Limits on short-range order in an alloy on the honeycomb lattice

The infinite honeycomb lattice consists of the integer points (x, y) with x − y not divisible by 3, with metric R² = x² + xy + y². A fraction θ of the sites hold solute atoms (n = 1), and the rest host atoms (n = 0). Each symmetry class of pairs has a mean P = ⟨nᵢnⱼ⟩ and a Warren–Cowley parameter α = (P − θ²)/(θ − θ²).

class | R² | example | pairs per site
1 | 1 | (1,0) to (0,1) | 3/2
2 | 3 | (2,0) to (0,1) | 3
4 | 7 | (−2,0) to (0,1) | 3
5 | 9 | (−2,0) to (1,0) | 3

Bound α₅ from both sides, over all arrangements with (θ, α₁, α₂, α₄) = (1/2, −0.8, 0.75, −0.8), (1/4, −0.3, 0.7, −0.3), (1/2, −0.8, 0.8, −0.9), (1/2, 0.25, −0.25, −0.05), (1/5, 0.7, 0.4, 0.7), (1/2, −0.9, 0.8, −0.75), (2/5, 0.15, 0.35, −0.2), (1/4, −0.3, −0.2, −0.1) or (1/2, 0.5, 0.4, 0.3).

An inequality that holds in every state of a small cluster can be averaged over all the cluster's symmetry images. That makes it a linear constraint on the moments (θ, P₁, P₂, P₄, P₅) in any configuration, periodic or not. Below, a, b, c, … are the values on a cluster's sites, in order, and brackets give the classes of their pairs. Coexisting domains of periodic structures attain any weighted mean of their moments.

For (1/2, −0.8, 0.75, −0.8), P = (1 + α)/4.
Trivially P₁ ≥ 0, so α₁ ≥ −1. Let I be solute atoms only where x − y ≡ 2 mod 3 (2-site cell), with moments (1/2, 0, 1/2, 0, 1/2). Pure I attains it.
On the pair a (1,0), b (0,1) [in class 1], L₁ = ⟨a(1−b)⟩ = θ − P₁ ≥ 0.
P₁ = θ − L₁ ≤ 1/2, so α₁ ≤ 1. Let II be the pure host, with moments (0, 0, 0, 0, 0). Let III be the pure solute, with moments (1, 1, 1, 1, 1). The mixture (1/2) II + (1/2) III attains it.

Now fix α₁ = −0.8, so that P₁ = 1/20.
On the triangle a (1,0), b (2,0), c (0,1) [ab, ac in class 1; bc in 2], the integer N = a+b+c has ⟨N⟩ = 3θ and ⟨N²⟩ = 3θ + 4P₁ + 2P₂, so (N−1)(N−2) ≥ 0 gives L₂ = 1 − 3θ + 2P₁ + P₂ ≥ 0.
P₂ = 3θ + L₂ − 1 − 2P₁ ≥ 2/5, so α₂ ≥ 3/5. Let IV be solute atoms only where x + y ≡ 0 mod 2 (4-site cell), with moments (1/2, 1/6, 1/6, 1/6, 1/6). The mixture (7/10) I + (3/10) IV attains it.
On (2,0), (0,1) [in class 2], L₃ = ⟨b(1−a)⟩ = θ − P₂ ≥ 0.
P₂ = θ − L₃ ≤ 1/2, so α₂ ≤ 1. The mixture (1/20) II + (9/10) I + (1/20) III attains it.

Now fix α₂ = 0.75, so that P₁ = 1/20 and P₂ = 7/16.
On (1,0), (3,1), (0,2) [ac in 2; ab, bc in 4], (a+b+c−1)(a+b+c−2) ≥ 0 gives L₄ = 1 − 3θ + P₂ + 2P₄ ≥ 0.
P₄ = (3θ + L₄ − 1 − P₂)/2 ≥ 1/32, so α₄ ≥ −7/8. Let V be solute atoms only where 4x − y ≡ 1, 2, 5, 7, 10, 11 mod 21 (14-site √7×√7 cell), with moments (3/7, 2/7, 1/7, 1/14, 1/7). Let VI be host atoms only where 4x − y ≡ 1, 2, 5, 7, 10, 11 mod 21 (14-site √7×√7 cell), with moments (4/7, 3/7, 2/7, 3/14, 2/7). The mixture (7/160) V + (4/5) I + (9/80) IV + (7/160) VI attains it.
On (0,−1), (1,0), (2,0) [bc in 1; ab in 2; ac in 4], (b+c−a)(b+c−a−1) ≥ 0 gives L₅ = θ + P₁ − P₂ − P₄ ≥ 0.
P₄ = θ + P₁ − P₂ − L₅ ≤ 9/80, so α₄ ≤ −11/20. Let VII be solute atoms only where x − y ≡ 1, 5 mod 9 (6-site cell), with moments (1/3, 0, 1/9, 2/9, 0). Let VIII be host atoms only where x − y ≡ 1, 5 mod 9 (6-site cell), with moments (2/3, 1/3, 4/9, 5/9, 1/3). The mixture (3/20) VII + (57/80) I + (21/160) VIII + (1/160) III attains it.

Now fix α₄ = −0.8, so that P₁ = 1/20, P₂ = 7/16 and P₄ = 1/20.
On (−2,0), (1,0), (0,1) [bc in 1; ac in 4; ab in 5], (a+b+c−1)(a+b+c−2) ≥ 0 gives L₆ = 1 − 3θ + P₁ + P₄ + P₅ ≥ 0.
P₅ = 3θ + L₆ − 1 − P₁ − P₄ ≥ 2/5, so α₅ ≥ 3/5. Let IX be solute atoms only where x − y ≡ 1, 4, 8, 11 mod 12 (8-site cell), with moments (1/2, 1/12, 1/3, 1/4, 1/6). Let X be solute atoms only at (0,−1), (1,−1), (−1,0), (1,0), (5,0), (−1,1), (0,1), (1,2), (0,4), with periods (3,3), (−3,6) (18-site 3×3 cell), with moments (1/2, 2/9, 5/18, 1/9, 1/6). The mixture (7/10) I + (9/80) IX + (3/160) IV + (27/160) X attains it.
On (−2,0), (1,0) [in class 5], L₇ = ⟨b(1−a)⟩ = θ − P₅ ≥ 0.
P₅ = θ − L₇ ≤ 1/2, so α₅ ≤ 1. Let XI be solute atoms only where x + y ≡ 0 mod 3 (6-site √3×√3 cell), with moments (1/3, 1/9, 0, 1/9, 1/3). Let XII be solute atoms only at (1,0), (0,1), (2,1), with periods (3,0), (0,3) (6-site √3×√3 cell), with moments (1/2, 2/9, 1/6, 2/9, 1/2). Let XIII be host atoms only where x ≡ 0 mod 3 (6-site √3×√3 cell), with moments (2/3, 4/9, 1/3, 4/9, 2/3). The mixture (3/40) XI + (13/16) I + (3/80) XII + (3/40) XIII attains it. These bounds on α₅ span 20% of a lone pair's range, −1 to 1. They rule out α₅ = 0.

For (1/4, −0.3, 0.7, −0.3), P = (1 + 3α)/16, so P₁ = 1/160, P₂ = 31/160 and P₄ = 1/160.
On (−1,0), (2,0), (0,1) [ac, bc in 2; ab in 5], (a+b−c)(a+b−c−1) ≥ 0 gives L₈ = θ − 2P₂ + P₅ ≥ 0.
P₅ = 2P₂ + L₈ − θ ≥ 11/80, so α₅ ≥ 2/5. Let XIV be solute atoms only where x − y ≡ 1, 4, 11, 14 mod 21 (14-site cell), with moments (2/7, 0, 4/21, 0, 2/21). The mixture (81/320) II + (189/320) XIV + (3/20) I + (1/160) III attains it.
P₅ = θ − L₇ ≤ 1/4, so α₅ ≤ 1. Let XV be solute atoms only at (0,1), with periods (3,0), (0,3) (6-site √3×√3 cell), with moments (1/6, 0, 0, 0, 1/6). The mixture (53/160) II + (9/40) XV + (9/160) XI + (31/80) I attains it. These bounds on α₅ span 45% of a lone pair's range, −1/3 to 1. They rule out α₅ = 0.

For (1/2, −0.8, 0.8, −0.9), P = (1 + α)/4, so P₁ = 1/20, P₂ = 9/20 and P₄ = 1/40.
P₅ = 3θ + L₆ − 1 − P₁ − P₄ ≥ 17/40, so α₅ ≥ 7/10. The mixture (31/40) I + (9/40) X attains it.
On the sites of L₆, (a−b+c)(a−b+c−1) ≥ 0 gives L₉ = θ − P₁ + P₄ − P₅ ≥ 0.
P₅ = θ − P₁ + P₄ − L₉ ≤ 19/40, so α₅ ≤ 9/10. Let XVI be solute atoms only where y ≡ 0, 1 mod 4 (8-site cell), with moments (1/2, 1/3, 1/6, 1/6, 1/3). The mixture (17/20) I + (3/20) XVI attains it. These bounds on α₅ span 10% of a lone pair's range, −1 to 1. They rule out α₅ = 0.

For (1/2, 0.25, −0.25, −0.05), P = (1 + α)/4, so P₁ = 5/16, P₂ = 3/16 and P₄ = 19/80.
On (0,1), (3,1), (0,4) [all pairs in class 5], (a+b+c−1)(a+b+c−2) ≥ 0 gives L₁₀ = 1 − 3θ + 3P₅ ≥ 0.
P₅ = (3θ + L₁₀ − 1)/3 ≥ 1/6, so α₅ ≥ −1/3. Let XVII be solute atoms only where 7x − y ≡ 1, 2, 4, 5, 8, 13, 16, 17, 20, 28 mod 30 (20-site cell), with moments (1/2, 3/10, 1/5, 1/6, 1/6). Let XVIII be solute atoms only where x − y ≡ 1, 2 mod 6 (4-site cell), with moments (1/2, 1/3, 1/6, 1/3, 1/6). Let XIX be solute atoms only where 4x − y ≡ 1, 2, 4, 5, 10, 14 mod 18 (12-site cell), with moments (1/2, 1/3, 2/9, 5/36, 1/6). The mixture (1/10) IV + (1/8) XVII + (19/40) XVIII + (3/10) XIX attains it.
P₅ = θ − P₁ + P₄ − L₉ ≤ 17/40, so α₅ ≤ 7/10. The mixture (13/40) XI + (1/120) I + (9/20) XVI + (13/80) XIII + (13/240) III attains it. These bounds on α₅ span 52% of a lone pair's range, −1 to 1.

For (1/5, 0.7, 0.4, 0.7), P = (1 + 4α)/25, so P₁ = 19/125, P₂ = 13/125 and P₄ = 19/125.
On the sites of L₆, (a+b−c)(a+b−c−1) ≥ 0 gives L₁₁ = θ − P₁ − P₄ + P₅ ≥ 0.
P₅ = P₁ + P₄ + L₁₁ − θ ≥ 13/125, so α₅ ≥ 2/5. The mixture (82/125) II + (36/125) XVIII + (7/125) III attains it.
On a (1,0), b (2,0), c (−1,1), d (0,1), e (2,1), f (0,2), g (1,2) [ab, ad, be, cd, df, eg, fg in 1; ac, ae, af, bd, bg, cf, dg, ef in 2; ag, bf, de in a further class 3, with R² = 4; bc, cg in 4; ce in 5], N = b+2d+e+g−a−2c−f has ⟨N⟩ = θ and ⟨N²⟩ = 13θ − 16P₁ + 16P₂ − 8P₄ − 4P₅, so N(N−1) ≥ 0 gives L₁₂ = 3θ − 4P₁ + 4P₂ − 2P₄ − P₅ ≥ 0.
P₅ = 3θ − 4P₁ + 4P₂ − 2P₄ − L₁₂ ≤ 13/125, so α₅ ≤ 2/5. The mixture (82/125) II + (36/125) XVIII + (7/125) III attains it. That forces α₅ = 2/5.

For (1/2, −0.9, 0.8, −0.75), P = (1 + α)/4, so P₁ = 1/40, P₂ = 9/20 and P₄ = 1/16.
P₅ = 3θ + L₆ − 1 − P₁ − P₄ ≥ 33/80, so α₅ ≥ 13/20. The mixture (59/80) I + (9/40) IX + (3/80) IV attains it.
On a (1,0), b (2,0), c (0,1), d (2,1), e (3,1), f (0,2), add these lines, whose means follow the arrows:
  3e + d − (a + b + c + f) → 0
  2(ac + cf) + ab + de → 6P₁
  2af + bc − (ad + be + df) → 0, in class 2
  −2(ae + ef) → −4P₄
  −2ce → −2P₅
  bf − cd → 0, in class 3
Over 2⁶ states the least sum is −1, so L₁₃ = 1 + 6P₁ − 4P₄ − 2P₅ ≥ 0.
P₅ = (1 + 6P₁ − 4P₄ − L₁₃)/2 ≤ 9/20, so α₅ ≤ 4/5. Let XX be solute atoms only at (0,−1), (2,0), (−1,1), (0,1), (1,2), (1,3), with periods (3,−3), (3,3) (12-site cell), with moments (1/2, 1/9, 5/18, 1/3, 1/6). Let XXI be solute atoms only where 4x − y ≡ 1, 2, 4, 11 mod 12 (8-site cell), with moments (1/2, 1/6, 1/6, 1/3, 1/3). The mixture (13/16) I + (9/80) XX + (3/40) XXI attains it. These bounds on α₅ span 7.5% of a lone pair's range, −1 to 1. They rule out α₅ = 0.

For (2/5, 0.15, 0.35, −0.2), P = (4 + 6α)/25, so P₁ = 49/250, P₂ = 61/250 and P₄ = 14/125.
On the centred triangle a (−1,0), b (2,0), c (0,1), d (−1,3) [ac, bc, cd in 2; ab, ad, bd in 5], N = a+b−c+d has ⟨N⟩ = 2θ and ⟨N²⟩ = 4θ − 6P₂ + 6P₅, so N(N−1) ≥ 0 gives L₁₄ = θ − 3P₂ + 3P₅ ≥ 0.
P₅ = (3P₂ + L₁₄ − θ)/3 ≥ 83/750, so α₅ ≥ −37/180. Let XXII be solute atoms only at (0,−1), (1,−1), (−1,0), (1,0), (−1,1), (0,1), with periods (3,3), (−3,6) (18-site 3×3 cell), with moments (1/3, 2/9, 1/9, 0, 0). Let XXIII be solute atoms only where x − y ≡ 1, 2, 4, 11 mod 12 (8-site cell), with moments (1/2, 1/3, 1/3, 1/6, 1/6). The mixture (9/125) II + (7/50) XIV + (51/250) XXII + (22/125) IX + (51/125) XXIII attains it.
On a (1,0), b (2,0), c (0,1), d (3,1), e (3,2), f (−1,3), g (2,3), k (−1,4), l (0,4), add:
  a + b + c + d + e + f + g + k + l → 9θ
  −2(ab + ac + de + eg + fk + kl) → −12P₁
  bc + dg + fl − 2(bd + cf + gl) → −3P₂
  2(ad + af + be + ck + el + gk) → 12P₄
  −(bf + bg + cd + cl + dl + fg) → −6P₅
  bl + cg + df − (ae + ak + ek) → 0, in a further class 6, with R² = 12
Over 2⁹ states the least sum is 0, so L₁₅ = 3θ − 4P₁ − P₂ + 4P₄ − 2P₅ ≥ 0.
P₅ = (3θ − 4P₁ − P₂ + 4P₄ − L₁₅)/2 ≤ 31/100, so α₅ ≤ 5/8. The mixture (111/500) II + (27/500) XXII + (63/250) I + (54/125) XVI + (1/25) III attains it. These bounds on α₅ span 50% of a lone pair's range, −2/3 to 1.

For (1/4, −0.3, −0.2, −0.1), P = (1 + 3α)/16, so P₁ = 1/160, P₂ = 1/40 and P₄ = 7/160.
Trivially P₅ ≥ 0, so α₅ ≥ −1/3. Let XXIV be solute atoms only at (0,1), (2,1), with periods (2,2), (−2,4) (8-site 2×2 cell), with moments (1/4, 0, 0, 0, 0). The mixture (3/40) II + (7/10) XXIV + (63/320) VII + (9/320) XXII attains it.
On a (1,−1), b (−1,0), c (1,0), d (2,0), e (−1,1), f (0,1), g (0,2), add:
  b − (a + c + e + f + g) → −4θ
  2cd + ac + be + cf + ef + fg → 7P₁
  ad + af + ce + cg + df + eg → 6P₂
  ag + bg → 2P₄
  −2bd → −2P₅
  ae − bc → 0, in class 3
Over 2⁷ states the least sum is −1, so L₁₆ = 1 − 4θ + 7P₁ + 6P₂ + 2P₄ − 2P₅ ≥ 0.
P₅ = (1 − 4θ + 7P₁ + 6P₂ + 2P₄ − L₁₆)/2 ≤ 9/64, so α₅ ≤ 5/12. Let XXV be solute atoms only where 4x − y ≡ 1, 11 mod 12 (8-site cell), with moments (1/4, 0, 0, 1/12, 1/12). Let XXVI be solute atoms only at (1,0), (0,2), with periods (3,0), (0,3) (6-site √3×√3 cell), with moments (1/3, 0, 1/6, 0, 1/3). The mixture (33/160) XV + (11/80) XXIV + (9/20) XXV + (3/20) XXVI + (9/160) XI attains it. These bounds on α₅ span 56% of a lone pair's range, −1/3 to 1.

For (1/2, 0.5, 0.4, 0.3), P = (1 + α)/4, so P₁ = 3/8, P₂ = 7/20 and P₄ = 13/40.
On a (0,−2), b (2,−2), c (0,−1), d (1,−1), e (−2,0), f (−1,0), g (1,0), k (2,0), l (−1,1), m (0,1), o (2,1), p (−2,2), r (0,2), s (1,2), add:
  4(d + l) + 2(o + s) + c + f + g + m → 16θ
  dg + lm − (bd + lp) − 4os → −4P₁
  −(ad + bc + bg + dk + el + fp + lr + mp) − 2(cl + df + dm + gl + go + ms) → −20P₂
  −(al + de + dr + kl) − 4(do + ls) → −12P₄
  4(ds + lo) + 2(bl + bo + dp + ps) + am + cr + eg + fk → 20P₅
  gs + mo − 2dl → 0, in class 3
  ak + er − (co + fs) → 0, in class 6
  cs + fo − (bs + op) → 0, in a further class 7, with R² = 13
Over 2¹⁴ states the least sum is 0, so L₁₇ = 4θ − P₁ − 5P₂ − 3P₄ + 5P₅ ≥ 0.
P₅ = (P₁ + 5P₂ + 3P₄ + L₁₇ − 4θ)/5 ≥ 11/50, so α₅ ≥ −3/25. Let XXVII be solute atoms only where x − y ≡ 0, 1 mod 4 (8-site cell), with moments (1/2, 1/6, 1/3, 1/3, 1/6). Let XXVIII be solute atoms only where x − y ≡ 1, 2, 4, 5 mod 12 (8-site cell), with moments (1/2, 5/12, 1/3, 1/4, 1/6). Let XXIX be host atoms only at (1,0), (5,0), (0,1), (5,1), (0,5), (1,5), with periods (3,3), (−3,6) (18-site 3×3 cell), with moments (2/3, 4/9, 4/9, 5/9, 1/3). The mixture (11/100) II + (3/25) XXVII + (27/50) XXVIII + (9/50) XXIX + (1/20) III attains it.
P₅ = θ − P₁ + P₄ − L₉ ≤ 9/20, so α₅ ≤ 4/5. The mixture (5/24) II + (3/20) XI + (1/12) I + (3/10) XVI + (31/120) III attains it. These bounds on α₅ span 46% of a lone pair's range, −1 to 1.

The searches whose results were kept took 1 s.